Nine spin-polarized electrons in a two-dimensional parabolic dot

N = 9 spin-polarized electrons have H = Σ½(pᵢ² + rᵢ²) + ΣV(rᵢⱼ) on ℝ², in oscillator units, with V = 4/r for each of 36 pair distances r. The ratio of the oscillator length to the effective Bohr radius is thus 4. E is the ground-state energy.

Bounds are rounded outwards (lower ones down, upper ones up), and the constants in the tangent and Onsager bounds in the safe direction. Gaps come from the printed numbers.

Filling shells gives 1 × 1 + 2 × 2 + 3 × 3 + 3 × 4 = 26 for V = 0, of which 25 is internal. Keeping fractions x of the internal kinetic energy and y of the trap leaves 25√(xy).

Tangent: convexity in r² gives 1/r ≥ 3/(2 × 3.6) − r²/(2 × 3.6³). Over 36 pairs that uses 9 × 4/3.6³ ≤ 0.77161 of the trap, so E ≥ 1 + 25√0.22839 + 216/3.6, at least 72.94.

Pairs: give them 0.3 of the kinetic energy and 0.84 of the trap, as 0.6p²/9 + 0.84r²/18 + 4/r each. Its levels are certified to be at least 1.8164 in odd states. So E ≥ 1 + 25√(0.7 × 0.16) + 36 × 1.8164 ≥ 74.75. Giving them everything, as Hall and Post do, yields 74.06.

Onsager: centre a countercharge 9 on the centre of mass, ρ = 0, with surface density ∝ √(4.85² − ρ²). In the plane its potential is at least 6.75π(1 − ρ²/47.045)/4.85, and its self-energy is 24.3π/4.85. Spreading each electron on a sphere of radius 4.85/√27 costs at most √27/4.85. As field energy is positive, ΣV + 0.743513 × ½Σρᵢ² ≥ 4 × (23.6105 − 9.6424) up to rounding, so E ≥ 1 + 25√0.256487 + 55.8724, at least 69.53.

From above, average the C(4, 3) determinants of least quanta at internal frequency Ω. By relative quanta q, with 1/r in units of √(πΩ/2):
q | pairs | ⟨1/r⟩ | product
1 | 39/2 | 1/2 | 9.750
3 | 51/4 | 3/8 | 4.781
5 | 15/4 | 5/16 | 1.172
The sum is 15.703, so the energy is 1 + 12.5(Ω + 1/Ω) + 78.723√Ω, and Ω = 0.41 gives E ≤ 87.03.

Relative to the shift 87.03 − 26, the gaps are 23% for the tangent, 20% for pairs and 29% for Onsager, so 74.75 ≤ E ≤ 87.03.

For other N:
N | free | tangent point | tangent bound | radius | Onsager | Ω | upper
4 | 8 | 2.85 | 17.52 | 4.1 | 14.26 | 0.51 | 19.95
8 | 22 | 3.5 | 59.57 | 4.7 | 55.63 | 0.43 | 70.66
10 | 30 | 3.7 | 87.27 | 4.95 | 84.67 | 0.4 | 104.61
18 | 73 | 4.45 | 238.08 | 5.9 | 251.89 | 0.35 | 294.53